Stretching zero-point energy of 1,2-pentadiene

Consider the 8 bonds to hydrogen of 1,2-pentadiene (SMILES C=C=CCC), with the dihedral C–C–C–C near 120°, leaving out all other motion: 1 is C–H (1.096 Å, a = 1.94 Å⁻¹); 2 is C–H (1.096 Å, a = 1.94 Å⁻¹); 3 is C–H (1.100 Å, a = 1.94 Å⁻¹); 4 is C–H (1.102 Å, a = 1.95 Å⁻¹); 5 is C–H (1.106 Å, a = 1.97 Å⁻¹); 6 is C–H (1.102 Å, a = 1.94 Å⁻¹); 7 is C–H (1.102 Å, a = 1.94 Å⁻¹); 8 is C–H (1.103 Å, a = 1.94 Å⁻¹). With Δrᵢ a bond's extension and aᵢ its Morse parameter, let xᵢ = aᵢΔrᵢ ∈ ℝ, pᵢ = −i∂/∂xᵢ and yᵢ = 1 − exp(−xᵢ). Wilson's kinetic matrix and B3LYP/def2-SVP force constants, rounded and without couplings under 0.4%, give symmetric matrices g and f. In cm⁻¹, H = p·gp + y·fy, with

p·gp = 68.2(p₁² + p₂² + p₃² + p₆² + p₇² + p₈²) + 68.9p₄² + 70.4p₅² − 4.8p₁p₂ − 3.1p₄p₅ − 3.3p₆p₇ − 3.2(p₆p₈ + p₇p₈),
y·fy = 36700(y₁² + y₂²) + 35700y₃² + 34600y₄² + 32900y₅² + 35300y₆² + 35200y₇² + 35000y₈² + 450y₁y₂ + 490y₄y₅ + 330y₆y₇ + 360y₆y₈ + 350y₇y₈.

Bound its lowest eigenvalue E. All claims are about this model, not about experiment.

Bounds, including any figure marked "at least", are rounded outwards (lower ones down, upper ones up); within lower bounds, ε and d·η/2 are rounded up, and the bonds' energies down. The percentages below come from the printed numbers.

Uncoupled, each bond would be a Morse oscillator with energy √(gᵢᵢfᵢᵢ) − gᵢᵢ/4, in all 1565.0183 + 1565.0183 + 1543.3153 + 1526.7763 + 1504.2936 + 1534.5492 + 1532.3499 + 1527.9419 = 12299.2628. Since |2gᵢⱼpᵢpⱼ| ≤ ε(gᵢᵢpᵢ² + gⱼⱼpⱼ²) for ε = |gᵢⱼ|/√(gᵢᵢgⱼⱼ), and likewise for f, paying for the cross terms leaves the shares (0.964, 0.964, 1, 0.977, 0.977, 0.951, 0.951, 0.952) of the gᵢᵢ and (0.993, 0.993, 1, 0.992, 0.992, 0.989, 0.99, 0.989) of the fᵢᵢ. So E ≥ 1531.44 + 1531.44 + 1543.31 + 1503.19 + 1481.06 + 1488.54 + 1487.17 + 1482.91 = 12049.06, and with one quantum in bond 5 the next level is at least 14908.02.

Completing a square with any vector field F(x) gives p·gp ≥ div F − F·g⁻¹F. Take F = N(y − η) for a matrix N with diagonal d, so that div F = Σdᵢ(1 − yᵢ), and put η = f⁻¹d/2. What remains is a quadratic form, and

E ≥ tr N − d·η/2 whenever f − Nᵀg⁻¹N ⪰ 0.

For N = diag(1558.7, 1558.7, 1560.3, 1532.3, 1510.2, 1521.6, 1519.3, 1515.8) that matrix has the pivots 1030, 3.62, 2.99, 506, 3.25, 1310, 968, 5.42, and E ≥ 12276.9 − 132.72. The choice N = √(gf) makes the matrix vanish. Its trace is half the sum of the harmonic frequencies 3033.7, 3037.6, 3097.5, 3117.5, 3120.7, 3121.3, 3131.1, 3209.4, which before their rounding is at least 12434.416. It has d = (1581.73, 1581.73, 1560.37, 1543.84, 1521.73, 1551.28, 1549.08, 1544.67) and η = (0.0214, 0.0214, 0.0219, 0.0221, 0.0230, 0.0218, 0.0218, 0.0218), whose unrounded values give d·η/2 ≤ 136.124.

From above, take the product of exp(−bᵢ(1 − mᵢ)xᵢ + bᵢyᵢ), with b = (23.2, 23.2, 22.88, 22.41, 21.62, 22.75, 22.72, 22.65) and means ⟨y⟩ = m = (0.0214, 0.0214, 0.0219, 0.0221, 0.023, 0.0218, 0.0218, 0.0219). Its energy is 6082.16 (kinetic) + 6081.78 (variances) + 136.28 (m·fm). Ritz's method multiplies it by polynomials in y. Each distance below is to the best opposite bound, 12298.307198 or 12298.307200, relative to the anharmonic correction 136.124.

method | bound | distance | time
N diagonal | ≥ 12144.18 | 113% | 30 ms
N on bonds that meet (18 entries) | ≥ 12298.292 | 0.011% | 30 ms
N full (64 entries) | ≥ 12298.292 | 0.011% | 10 ms
degree 0 (1 function) | ≤ 12300.3 | 1.5% | 40 ms
degree 2 (45 functions) | ≤ 12298.337 | 0.022% | 50 ms
degree 4 (495 functions) | ≤ 12298.307245 | 3.5×10⁻⁵% | 70 ms
degree 6 (3003 functions) | ≤ 12298.307200 | 1.5×10⁻⁶% | 100 ms

Temple's inequality, with the variance 0.002844 at degree 6 and the next level's bound 14908.02, gives E ≥ 12298.307198. That beats the full N. So 12298.307198 ≤ E ≤ 12298.307200 for 1,2-pentadiene, and the uncoupled value is too high by at least 0.95.

Forcing some entries of N to zero, and maximizing its trace again, shows what the 5 kinds of pair with the largest |NᵢⱼNⱼᵢ| are worth; the loss is the fall in the lower bound. Couplings are relative to the geometric mean of the diagonal, and the correlation of the y's is the Ritz state's.

pairs | bonds | in g | in f | correlation | loss
(1,2) | C–H, C–H | −0.035 | 0.006 | −0.021 | 45
(6,7) | C–H, C–H | −0.024 | 0.005 | −0.014 | 30
(7,8) | C–H, C–H | −0.023 | 0.005 | −0.014 | 28
(6,8) | C–H, C–H | −0.023 | 0.005 | −0.014 | 28
(4,5) | C–H, C–H | −0.022 | 0.007 | −0.015 | 22

For other masses, recalculate the full N, and the Ritz value at degree 6 with b and m adapted to the new g. A deuteron on bond 1 makes g₁₁ = 36.75 and 11885.077 ≤ E ≤ 11885.093. A deuteron on bond 2 makes g₂₂ = 36.75 and 11885.077 ≤ E ≤ 11885.093. A deuteron on bond 3 makes g₃₃ = 36.75 and 11891.204 ≤ E ≤ 11891.220. A deuteron on bond 4 makes g₄₄ = 37.12 and 11895.338 ≤ E ≤ 11895.354. A deuteron on bond 5 makes g₅₅ = 37.97 and 11901.999 ≤ E ≤ 11902.015. A deuteron on bond 6 makes g₆₆ = 36.75 and 11893.168 ≤ E ≤ 11893.185. A deuteron on bond 7 makes g₇₇ = 36.75 and 11893.755 ≤ E ≤ 11893.771. A deuteron on bond 8 makes g₈₈ = 36.75 and 11894.930 ≤ E ≤ 11894.947. These brackets do not decide which site is lowest.

Gaps and ratios use the printed bounds unless stated. Intermediate decimals and uncertified values are each rounded from full precision. The final lower bound is from Temple's inequality.